The four lowest ²P° levels of Ar¹⁵⁺, by Lehmann's method

Ar¹⁵⁺ has three electrons around a clamped point nucleus of charge Z = 18. In the continuum, H = Σᵢ(pᵢ²/2 − 18/rᵢ) + Σᵢ<ⱼ 1/rᵢⱼ hartree. The sector ²P° has spin 1/2, L = 1 and odd parity, with multiplets at E₁ ≤ E₂ ≤ …. Enclose E₁, E₂, E₃ and E₄.

Bounds and ranges are rounded outwards (lower ends down, upper ends up), with c and η rounded up. Gaps and the last table's ranges come from the printed numbers.

For a large nuclear charge Z, first-order perturbation theory gives:
order as Z → ∞ | configuration | energy | at Z = 18
1 | 1s²2p | −(9/8)Z² + 1.0935Z | −344.82
2 | 1s²3p | −(19/18)Z² + 0.8381Z | −326.91
3 | 1s²4p | −(33/32)Z² + 0.7462Z | −320.69
4 | 1s²5p | −(51/50)Z² + 0.7031Z | −317.82
5 | 1s²6p | −(73/72)Z² + 0.6794Z | −316.27

Lehmann's method needs a proved count of the ²P° levels below some ρ. Bazley's inequality 1/r₁₂ ≥ P(P r₁₂ P)⁻¹P gives solvable Hamiltonians below H, where P projects on pairs from a set of hydrogenic and compact Slater-type orbitals. All omitted orbitals of each l are lowered to the first of them (marked ≥) and feel no repulsion, so the lowest state that uses one is infinitely degenerate, and caps every bound.
orbitals | states | cap (core + omitted orbitals) | E₁ ≥ | E₂ ≥ | E₃ ≥ | E₄ ≥ | E₅ ≥
no repulsion | – | – | −364.5 | −342 | −334.125 | −330.48 | −328.5
1s, 2p–6p | 130 | ¹S + ≥7p at −319.021 | −349.062 | −330.481 | −324.018 | −321.037 | −319.432
1s, 2p–6p + 2 compact | 240 | ¹S + ≥7p at −317.016 | −346.797 | −328.389 | −321.982 | −319.021 | −317.424
1s, 2p–7p + 5 compact | 656 | ¹S + ≥8p at −315.825 | −346.070 | −327.848 | −321.503 | −318.565 | −316.969
1s, 2p–7p + 25 compact | 7536 | ¹S + ≥8p at −315.583 | −345.520 | −327.442 | −321.150 | −318.253 | −316.687
1s, 2p–10p + 25 compact | 10479 | ¹S + ≥11p at −314.390 | −345.522 | −327.441 | −321.143 | −318.238 | −316.663

From above, 600 Gaussians exp(−Σ aᵢⱼ rᵢ·rⱼ) times one component of a vector u, with u linear in the rᵢ, projected on ²P°, give E₁ ≤ −345.349252, E₂ ≤ −327.25860, E₃ ≤ −320.96136 and E₄ ≤ −318.0548. E₁ and E₂ are at least 17 apart; E₂ and E₃ are at least 6.1 apart; E₃ and E₄ are at least 2.7 apart; E₄ and E₅ are at least 1.3 apart. So exactly four levels lie below ρ = −316.663.

If (H − x)(H − ρ)/(H + c) is negative on a j-dimensional trial space, with H + c > 0, at least j levels lie between x and ρ. For normalized Ritz vectors ψᵢ with values Uᵢ, the inverse is needed only on Rᵢ = (H − Uᵢ)ψᵢ, and only from above (Goerisch). Split H into kinetic and potential energy, T + V. In this sector H ≥ −345.52, so a dilation gives 0.78T + V ≥ −345.52/0.78. Hence H + c ≥ 0.22(T + 40) for c = 452 ≥ 0.22 × 40 + 345.52/0.78. Heat kernels then give a matrix η ≥ ⟨Rᵢ,(T + 40)⁻¹Rⱼ⟩. As (ρ + c)/0.22 ≤ 616, level i loses about 616ηᵢᵢ/(ρ − Uᵢ) while that is well below the spacings. Otherwise a higher vector's loss can drag down the levels beneath it. The proved bounds solve the whole 4×4 problem, in ball arithmetic.
25 Gaussians (2.6 s):
  U₁ = −344.643, ‖R₁‖² = 23700, η₁₁ = 0.630, proved E₁ ≥ −403.1
  U₂ = −326.806, ‖R₂‖² = 20100, η₂₂ = 0.485, proved E₂ ≥ −366.7
  U₃ = −320.589, ‖R₃‖² = 18700, η₃₃ = 0.425, proved E₃ ≥ −355.9
  U₄ = −317.718, ‖R₄‖² = 18100, η₄₄ = 0.398, proved E₄ ≥ −347.9
80 Gaussians (8.9 s):
  U₁ = −345.336, ‖R₁‖² = 5230, η₁₁ = 0.0135, proved E₁ ≥ −345.626
  U₂ = −327.247, ‖R₂‖² = 5100, η₂₂ = 0.0119, proved E₂ ≥ −327.948
  U₃ = −320.949, ‖R₃‖² = 5060, η₃₃ = 0.0106, proved E₃ ≥ −323.05
  U₄ = −318.042, ‖R₄‖² = 5060, η₄₄ = 0.0108, proved E₄ ≥ −322.07
250 Gaussians (45 s):
  U₁ = −345.34904, ‖R₁‖² = 977, loss ≈ 616 × 2.79×10⁻⁴/28.7 = 0.0060, proved E₁ ≥ −345.35502
  U₂ = −327.2584, ‖R₂‖² = 1010, loss ≈ 616 × 2.52×10⁻⁴/10.6 = 0.015, proved E₂ ≥ −327.2731
  U₃ = −320.9612, ‖R₃‖² = 1010, loss ≈ 616 × 2.41×10⁻⁴/4.30 = 0.035, proved E₃ ≥ −320.9958
  U₄ = −318.054, ‖R₄‖² = 1010, loss ≈ 616 × 3.15×10⁻⁴/1.39 = 0.14, proved E₄ ≥ −318.194
600 Gaussians (220 s):
  U₁ = −345.349252, ‖R₁‖² = 226, loss ≈ 616 × 4.28×10⁻⁵/28.7 = 9.2×10⁻⁴, proved E₁ ≥ −345.350169
  U₂ = −327.25860, ‖R₂‖² = 202, loss ≈ 616 × 5.12×10⁻⁵/10.6 = 0.0030, proved E₂ ≥ −327.26158
  U₃ = −320.96136, ‖R₃‖² = 223, loss ≈ 616 × 6.08×10⁻⁵/4.30 = 0.0087, proved E₃ ≥ −320.97008
  U₄ = −318.0548, ‖R₄‖² = 257, loss ≈ 616 × 7.43×10⁻⁵/1.39 = 0.033, proved E₄ ≥ −318.0877

Lower bounds with 600 Gaussians, and gaps relative to binding energies of about 32.4, 14.4, 8.05 and 5.15:
method | E₁ | E₂ | E₃ | E₄
comparison Hamiltonian | −345.520 (0.53%) | −327.441 (1.3%) | −321.143 (2.3%) | −318.238 (3.6%)
Lehmann without the weight 1/(H + c) | −505 (493%) | −372.1 (311%) | −353.4 (403%) | −345.3 (529%)
one vector, ρ = the next comparison level | −345.35061 (0.0042%) | −327.26358 (0.035%) | −320.9750 (0.17%) | −318.0877 (0.64%)
one vector, ρ = the bound just proved for the level above | −345.35060 (0.0042%) | −327.26345 (0.034%) | −320.9743 (0.16%) | −318.0877 (0.64%)
all four vectors together | −345.350169 (0.0028%) | −327.26158 (0.021%) | −320.97008 (0.11%) | −318.0877 (0.64%)
For E₁, moving ρ from −327.441 to −316.663 by including the higher vectors narrows the gap by a factor of 1.5.

The ²P° continuum starts at the lowest ¹S level of Ar¹⁶⁺, which a separate calculation puts in [−312.90723, −312.90718]. The best enclosures follow, with each binding energy also written as 128/ν². The last two columns are the trial states', and uncertified.
i | Eᵢ | Eᵢ − E₁ | binding | ν | ⟨Σrᵢ⟩ | repulsion
1 | [−345.350169, −345.349252] | 0 | [32.44202, 32.44299] | [1.986298, 1.986329] | 0.478 | 18.61
2 | [−327.26158, −327.25860] | [18.0876, 18.0916] | [14.3513, 14.3544] | [2.98615, 2.98648] | 0.944 | 14.40
3 | [−320.97008, −320.96136] | [24.3791, 24.3889] | [8.0541, 8.0629] | [3.9843, 3.9866] | 1.60 | 12.90
4 | [−318.0877, −318.0548] | [27.261, 27.296] | [5.147, 5.181] | [4.970, 4.987] | 2.44 | 12.20